Electron capture from He⁺ (n = 2) into Mn²⁴⁺ (n = 15)

An electron in ℝ³ has H = −½Δ − 25/r_A − 2/r_B in atomic units, with A and B fixed R apart. In ξ = (r_A+r_B)/R and η = (r_B−r_A)/R, the level 15rσ of MnHe²⁶⁺ has axial angular momentum m = 0, one node in ξ and 13 nodes in η, and 16tσ has one more in η (the names are those of the united atom). How close do their energies E come for 20 ≤ R ≤ 27?

Bounds are rounded outwards (lower ones down, upper ones up). Percentages and the tables' bounds on the gap come from the printed numbers.

A's n = 15 parabolic state with n₁ = 1, n₂ = 13 has E ≈ −25/18 − 2/R − 108/(5R²) − 1152/(5R³), and B's n = 2 state with n₂ = 0 has E ≈ −1/2 − 25/R + 75/(2R²) − 75/(2R³). To order 1/R these uncertified curves meet at 23/(8/9) = 25.9, and with all their terms at 22.5. Their combinations have 13 + 0 = 13 or 14 nodes in η.

With E = −2p²/R², 2r_Ar_B(H−E) is the sum of X = −∂(ξ²−1)∂ + p²(ξ²−1) − 27Rξ on ξ > 1 and Y = −∂(1−η²)∂ + p²(1−η²) − 23Rη on |η| < 1. Both levels use X's second eigenvalue α, with Y's 14th or 15th β. Those never coincide, so 15rσ and 16tσ can't cross. As α + β grows with p and vanishes at a level, the level is above a trial energy exactly when α + β > 0 there. On Laguerre and Legendre series, X and Y are diagonal plus a sum of squares. Dropping the squares beyond a cut gives exact floors under α and β, and zeroing the coefficients beyond it gives ceilings.
At R = 22.2 and p = 19.63, 15rσ has α ≤ −531.0 and β ≤ 530.5, so α + β ≤ −0.5, and 16tσ has α ≥ −531.1 and β ≥ 531.5, so α + β ≥ 0.4. In Y, 385.3(1−η²) − 510.6η crests at η = −0.66 with the value 554.5, 24.0 above 15rσ's β ≈ 530.5, so the electron has to tunnel from B to A.

At 22.2, cuts at N Laguerre and L Legendre terms give:
N | L | 15rσ | 16tσ | apart by at least | time
3 | 26 | [−3.05, −1.53] | [−2.81, −1.39] | overlap | 10 ms
4 | 29 | [−2.30, −1.56] | [−1.98, −1.48] | overlap | 20 ms
5 | 32 | [−1.595, −1.564] | [−1.567, −1.543] | overlap | 20 ms
5 | 35 | [−1.5725, −1.5664] | [−1.5650, −1.5595] | 0.0014 | 20 ms
6 | 38 | [−1.56744, −1.56731] | [−1.56059, −1.56047] | 0.00672 | 30 ms
7 | 41 | [−1.56734, −1.56733] | [−1.56049, −1.56048] | 0.00684 | 20 ms

From 20 to 27 the two trade places. The last column has each one's probability (uncertified) of being on B's side of the crest in Y's potential.
R | 15rσ | 16tσ | gap ≤ | on B
20 | [−1.677, −1.676] | [−1.607, −1.606] | 0.071 | 0.95, 0.06
21.8 | [−1.584, −1.583] | [−1.570, −1.569] | 0.015 | 0.88, 0.11
22.1 | [−1.5708, −1.5707] | [−1.5633, −1.5632] | 0.0076 | 0.63, 0.36
22.2 | [−1.567334, −1.567333] | [−1.560488, −1.560487] | 0.00685 | 0.43, 0.57
22.35 | [−1.5634, −1.5633] | [−1.5553, −1.5552] | 0.0082 | 0.17, 0.82
22.6 | [−1.559, −1.558] | [−1.545, −1.544] | 0.015 | 0.04, 0.96
27 | [−1.52, −1.51] | [−1.39, −1.38] | 0.14 | <0.01, >0.99

A table says nothing between its rows, but the product RE falls as R grows, by the virial theorem. So on a stretch [x, y] the gap is at least (y × 16tσ's floor at y − x × 15rσ's ceiling at x)/y. For instance,
on [25, 27], (25×1.52 − 27×1.39)/27 ≥ 0.0174;
on [23.9, 25], (23.9×1.541 − 25×1.449)/25 ≥ 0.0241;
on [23.2, 23.9], (23.2×1.549 − 23.9×1.491)/23.9 ≥ 0.0126;
on [22.221, 22.278], (22.221×1.5666 − 22.278×1.5579)/22.278 ≥ 0.00469;
on [22.165, 22.221], (22.165×1.5684 − 22.221×1.5599)/22.221 ≥ 0.00454;
on [22.102, 22.165], (22.102×1.5707 − 22.165×1.5616)/22.165 ≥ 0.00463;
on [20.44, 21.25], (20.44×1.652 − 21.25×1.58)/21.25 ≥ 0.00902;
on [20, 20.44], (20×1.676 − 20.44×1.597)/20.44 ≥ 0.0429.
17 stretches prove a gap of at least 0.00400, 33 stretches (0.8 s) prove 0.00630, and 70 stretches (2.0 s) prove 0.00675. So the least gap is in [0.00675, 0.00685], which fixes it to 1.5%; its top end is 1.4% of He⁺'s n = 2 binding energy.

The slopes of the two series differ by 23/R² − 118/R³ − 579/R⁴ = 0.0335 at R = 22.2. With that, Landau–Zener theory (no bound) gives even odds of capture in one passage at the radial speed π(0.00685)²/(2 ln 2 × 0.0335) = 0.0032.